49 electrons in a two-dimensional parabolic dot

N = 49 electrons have H = Σ½(pᵢ² + rᵢ²) + ΣV(rᵢⱼ) on ℝ², in oscillator units, with V = 1/r for each of 1176 pair distances r. The ratio of the oscillator length to the effective Bohr radius is thus 1. E is the ground-state energy.

Bounds are rounded outwards (lower ones down, upper ones up). Gaps come from the printed numbers.

Filling shells gives 2 × 1 + 4 × 2 + 6 × 3 + 8 × 4 + 10 × 5 + 12 × 6 + 7 × 7 = 231 for V = 0, of which 230 is internal. Keeping fractions x of the internal kinetic energy and y of the trap leaves 230√(xy).

Tangent: convexity in r² gives 1/r ≥ 3/(2 × 4.15) − r²/(2 × 4.15³). Over 1176 pairs that uses 49 × 1/4.15³ = 0.68557 of the trap, so E ≥ 1 + 230√0.31443 + 1764/4.15, at least 555.03.

Pairs: give them 0.1 of the kinetic energy and 0.72 of the trap, as 0.2p²/49 + 0.72r²/98 + 1/r each. Its levels are certified to be at least 0.3768 if even and 0.3771 if odd, and the Young diagram [2²⁴,1] allows the most even pairs, (1176 − 552)/2 = 312. So E ≥ 1 + 230√(0.9 × 0.28) + 312 × 0.3768 + 864 × 0.3771 ≥ 559.83. Giving them everything, as Hall and Post do, yields 527.08.

Onsager: centre a countercharge 49 on the centre of mass, ρ = 0, with surface density ∝ √(5.35² − ρ²). In the plane its potential is at least 36.75π(1 − ρ²/57.245)/5.35, and its self-energy is 720.3π/5.35. Spreading each electron on a sphere of radius 5.35/√147 costs at most √147/5.35. As field energy is positive, ΣV + 0.75396 × ½Σρᵢ² ≥ 1 × (634.455 − 111.046) up to rounding, so E ≥ 1 + 230√0.24604 + 523.409, at least 638.49.

From above, average the C(14, 7) determinants of least quanta at internal frequency Ω. By relative quanta q, with 1/r in units of √(πΩ/2):
q | pairs | ⟨1/r⟩ | product
0 | 57.620 | 1 | 57.620
1 | 237.960 | 1/2 | 118.980
2 | 87.849 | 1/2 | 43.925
3 | 255.458 | 3/8 | 95.797
4 | 77.217 | 3/8 | 28.956
5 | 195.777 | 5/16 | 61.180
6 | 52.210 | 5/16 | 16.316
7 | 116.535 | 35/128 | 31.865
8 | 26.782 | 35/128 | 7.323
9 | 49.313 | 63/256 | 12.136
10 | 8.607 | 63/256 | 2.118
11 | 9.995 | 231/1024 | 2.255
12 | 0.677 | 231/1024 | 0.153
The sum is 478.624, so the energy is 1 + 115(Ω + 1/Ω) + 599.866√Ω, and Ω = 0.45 gives E ≤ 710.71.

Relative to the shift 710.71 − 231, the gaps are 32% for the tangent, 31% for pairs and 15% for Onsager, so 638.49 ≤ E ≤ 710.71.

For other N:
N | free | tangent point | tangent bound | radius | Onsager | Ω | upper
24 | 80 | 3.35 | 172.08 | 4.4 | 185.58 | 0.51 | 215.56
48 | 224 | 4.1 | 536.54 | 5.3 | 616.20 | 0.45 | 686.67
50 | 238 | 4.15 | 573.67 | 5.4 | 661.02 | 0.45 | 735.04
98 | 650 | 5.1 | 1730.64 | 6.6 | 2091.50 | 0.41 | 2258.88